Certified correlations of the spin-½ Heisenberg J₂–J₃ chain

Each site n ∈ ℤ has a spin Sₙ of length ½ (ħ = 1), and

H = Σₙ [Sₙ·Sₙ₊₂ + Sₙ·Sₙ₊₃].

Bound the mean of O = Sₙ·Sₙ₊₆, averaged over n, in every ground state, and then other correlations.

Bounds are rounded outwards (lower ones down, upper ones up). Widths come from the printed bounds.

The spectrum of O runs from −0.75 to 0.25. A matrix-product state of bond dimension χ = 48 has energy at most U = −0.6009 per site. A ground state of H is a trial state for H + tΣₙO, so if that operator's energy is at least L(t), then t⟨O⟩ ≥ L(t) − U.

For t = 0.25, that operator is the sum of the translates of

K = 0.1 S₁·S₃ + 0.3 S₂·S₄ + 0.2 S₃·S₅ + 0.3 S₄·S₆ + 0.1 S₅·S₇ + 0.45 S₁·S₄ + 0.05 S₂·S₅ + 0.05 S₃·S₆ + 0.45 S₄·S₇ + 0.25 S₁·S₇.

The sectors of K begin at −0.683 for total spin ½, −0.669 for 3/2, −0.395 for 5/2 and 0.5625 for 7/2. So ⟨O⟩ ≥ (−0.683 + 0.6009)/0.25 ≥ −0.329.

Averaged over translations, any state's density matrix on S₁…S₉ has equal marginals on its first and last eight spins. Minimizing the energy over all such matrices, at round values of t picked with hindsight from the optimization below, gives:

t | L(t) | ⟨O⟩
−20 | −5.597 | ≤ 0.250
−10 | −3.099 | ≤ 0.250
−5 | −1.852 | ≤ 0.251
0.1 | −0.6455 | ≥ −0.446
0.2 | −0.6379 | ≥ −0.185
0.5 | −0.680 | ≥ −0.159

With t optimized for each side, and shown rounded, the interval closes as follows. Each row rests on separate certificates, which are not printed. At infinite t, H drops out, which leaves a bound on O alone, such as an end of its spectrum. Widths are fractions of the operator's spectral range.

cluster | L(0) | best t (lower, upper) | ⟨O⟩ | width | time
S₁…S₇ | −0.660 | 0.273, −∞ | −0.172 to 0.25 | 42% | 0.1 s
S₁…S₈ | −0.659 | 0.249, −15 | −0.140 to 0.25 | 39% | 0.2 s
S₁…S₉ | −0.654 | 0.307, −12 | −0.099 to 0.25 | 35% | 0.9 s

Without any U, S₁…S₉ allows −0.75 to 0.25; with U = −0.37499 (χ = 1), −0.514 to 0.25; with U = −0.443 (χ = 2), −0.430 to 0.25; with U = −0.559 (χ = 4), −0.232 to 0.25; with U = −0.57699 (χ = 8), −0.176 to 0.25.

The same method bounds other means. The last two columns, from the density matrix that gives L(0) and from the trial state, are uncertified.

operator | spectral range | proved on S₁…S₉ | width | at L(0) | trial state
Sₙ·Sₙ₊₂ | 1 | −0.388 to −0.124 | 26% | −0.327 | −0.274
Sₙ·Sₙ₊₃ | 1 | −0.477 to −0.213 | 26% | −0.327 | −0.327
Sₙ·Sₙ₊₁ | 1 | 0.027 to 0.129 | 10% | 0.077 | 0.084
Sₙ·Sₙ₊₄ | 1 | −0.151 to 0.154 | 31% | 0.077 | 0.022
Sₙ·Sₙ₊₅ | 1 | 0.068 to 0.25 | 18% | 0.250 | 0.168
Sₙ·Sₙ₊₆ | 1 | −0.099 to 0.25 | 35% | 0.077 | 0.098
Sₙ·Sₙ₊₇ | 1 | −0.435 to 0.151 | 59% | −0.327 | −0.069

The signs of ⟨Sₙ·Sₙ₊₄⟩, ⟨Sₙ·Sₙ₊₆⟩ and ⟨Sₙ·Sₙ₊₇⟩ stay open.